TM gap above band 2 of a rectangular photonic crystal of round rods, with plane group pg

Light in the plane of an infinite crystal obeys −∇²E = (2πν)² εE, for the field perpendicular to the plane, where ν is 1 over the vacuum wavelength. The cell is spanned by perpendicular vectors of lengths 1 and 0.8. With centres in fractional coordinates, ε = 12 in discs of radius 0.06 centred at (0.35, 1/2) and (0.65, 0); ε = 12 in discs of radius 0.09 centred at (0.15, 0.15) and (0.85, 0.65); and ε = 1 elsewhere. Bound max ν₂(k) and min ν₃(k) over the Brillouin zone.

Bounds, including that on |k|, are rounded outwards (lower ones down, upper ones up). So are the percentages that bound gap/midgap, which come from the printed bounds on ν.

Wave vectors are listed in the reciprocal basis, so exp(2πi G·r) is periodic for integers G = (h, j), and |G|² = h² + 1.5625j². The discs fill f = 2×π×0.06²/0.8 ≈ 0.02827 and 2×π×0.09²/0.8 ≈ 0.06362 of the cell. So ε has mean 2.011 and Fourier coefficients 11 × Σ f F S, where F = 2J₁(x)/x at x = 2π|G| × radius, and S is the mean of exp(−2πi G·r) over the centres. These are the first few, with each entry calculated from unrounded values:

G | G² | x | F | S | coefficient
(1, 0) | 1 | 0.38, 0.57 | 0.982, 0.961 | −0.588, 0.588 | 0.216
(0, 1) | 1.5625 | 0.47, 0.71 | 0.972, 0.939 | 0, 0 | 0
(1, 1) | 2.5625 | 0.60, 0.91 | 0.955, 0.901 | 0.809i, −0.655 − 0.476i | −0.413 − 0.059i
(2, 0) | 4 | 0.75, 1.13 | 0.931, 0.848 | −0.309, −0.309 | −0.273
(2, 1) | 5.5625 | 0.89, 1.33 | 0.904, 0.794 | −0.951i, −0.769 − 0.559i | −0.427 − 0.578i
(0, 2) | 6.25 | 0.94, 1.41 | 0.893, 0.770 | 1, −0.309 − 0.951i | 0.111 − 0.513i
(1, 2) | 7.25 | 1.02, 1.52 | 0.877, 0.737 | −0.588, −0.182 − 0.559i | −0.254 − 0.288i

Write [g] for a function's matrix in the kept plane waves. Ritz's method, with [ε], gives upper bounds. By Cauchy–Schwarz, multiplication by a positive g is at least the operator that is [1/g]⁻¹ on those waves and 0 on the rest. Apply that to g = c − ε, with a constant c > 12. The omitted waves then decouple and see ε = c. So replacing [ε] by c − [1/g]⁻¹ gives lower bounds, so long as each omitted wave has |k + G|² ≥ cν².

For example, at k = (1/2, 0) keep the two waves with |k + G|² = 0.25, the next having 1.8125. The better standing wave puts 0.0919 + 0.0196 of its square in the discs, so its Ritz value is ν² ≈ 0.25/(0.1115×12 + 0.8885×1), and ν₁ ≤ 0.336. For ν = 0.279, c ≈ 23.28, and the replacement's larger eigenvalue is c − 1/(0.1115×0.088652 + 0.8885×0.044883) ≈ 3.185, at most |k|²/ν² ≈ 3.212. So ν₁ ≥ 0.279 there.

Symmetry and time reversal leave 1/4 of the zone, a quadrilateral with corners Γ = (0, 0), X = (1/2, 0), Y = (0, 1/2) and S = (1/2, 1/2). There |k| ≤ 0.801, so c = (least omitted |G| − 0.801)²/0.7², rounded down, serves up to ν = 0.7. Where a coarse search puts the edges:

waves | next G² | c | ν₂ at Γ | ν₃ at (1/2, 3/8) | time
15 | 6.25 | 5.89 | ≤ 0.576, no lower bound | ≤ 0.616, no lower bound | 5 ms
47 | 18.0625 | 24.2 | [0.516, 0.546] | [0.547, 0.591] | 17 ms
133 | 55.0625 | 89.4 | [0.5383, 0.5419] | [0.5790, 0.5829] | 0.1 s
353 | 140.5625 | 249 | [0.54070, 0.54139] | [0.58147, 0.58233] | 1.1 s

With 353 waves, the symmetry points and corners have:

k | vacuum ν² | ν₂ | ν₃
Γ | 0, 1 (×2) | [0.540, 0.542] | [0.638, 0.640]
X | 1/4 (×2), 29/16 (×4) | [0.358, 0.360] | [0.639, 0.641]
Y | 0.39 (×2), 1.39 (×4) | [0.409, 0.411] | [0.654, 0.656]
S | 0.64 (×4) | [0.462, 0.463] | [0.591, 0.593]

The quadratic form is convex in k. So on a triangle, the top Ritz value in the centre's two lowest states is greatest at a corner, and bounds ν₂ from above. Five triangles give ν₂ ≤ 0.5892:

corners | its ν there
Γ, Y, (1/4, 1/4) | 0.5892, 0.5069, 0.5180
Γ, (1/4, 0), (1/4, 1/4) | 0.5703, 0.4884, 0.5045
(1/4, 0), X, (1/4, 1/4) | 0.4824, 0.3695, 0.5155
(1/4, 1/4), Y, S | 0.5445, 0.4478, 0.5110
(1/4, 1/4), X, S | 0.5127, 0.3757, 0.5405

For ν₃, take the lower-bound form, replace it by its tangent in k at the centre, and add a large penalty, of rank two, on its own two lowest states there. The least eigenvalue is then at most ν₃², and concave in k, so it's least at a corner. Five triangles give ν₃ ≥ 0.5338:

corners | its ν there
Γ, Y, (1/4, 1/4) | 0.6097, 0.5732, 0.5950
Γ, X, (1/4, 1/4) | 0.5988, 0.6153, 0.5996
(1/4, 1/4), Y, S | 0.5754, 0.6227, 0.5344
(1/4, 1/4), X, (1/2, 1/4) | 0.5951, 0.6288, 0.6030
(1/4, 1/4), (1/2, 1/4), S | 0.6007, 0.5965, 0.5338

Now bisect the worst cell repeatedly, each half keeping its parent's bound if that is better.

triangles | max ν₂ ≤ | min ν₃ ≥ | gap/midgap ≥ | time
2 + 2 | 0.6309 | 0.4527 | not proved | 0.7 s
5 + 5 | 0.5892 | 0.5338 | not proved | 2.3 s
20 + 20 | 0.5427 | 0.5767 | 6.0% | 10 s
80 + 80 | 0.5414 | 0.5781 | 6.5% | 42 s

So 0.5414 < ν < 0.5781 has no TM mode. Conversely ν₂ ≥ 0.5407 at Γ and ν₃ ≤ 0.5791 at (1/2, 27/64), which encloses both edges and limits the ratio to 6.9%. Before rounding, the cutoff's uncertainty in those two levels makes up nearly all of the enclosures' combined width. Those two Ritz states hold 86% and 62% of their electric energy where ε = 12.

TE modes fill this gap: band 2 runs from below 0.47 at X to above 0.699 at Γ.

With 147 waves and other sizes:

radius | max ν₂ | min ν₃
0.045, 0.075 | [0.598, 0.605] | [0.641, 0.650]
0.055, 0.085 | [0.555, 0.561] | [0.595, 0.603]
0.065, 0.095 | [0.519, 0.525] | [0.553, 0.560]
0.075, 0.105 | [0.489, 0.494] | [0.516, 0.522]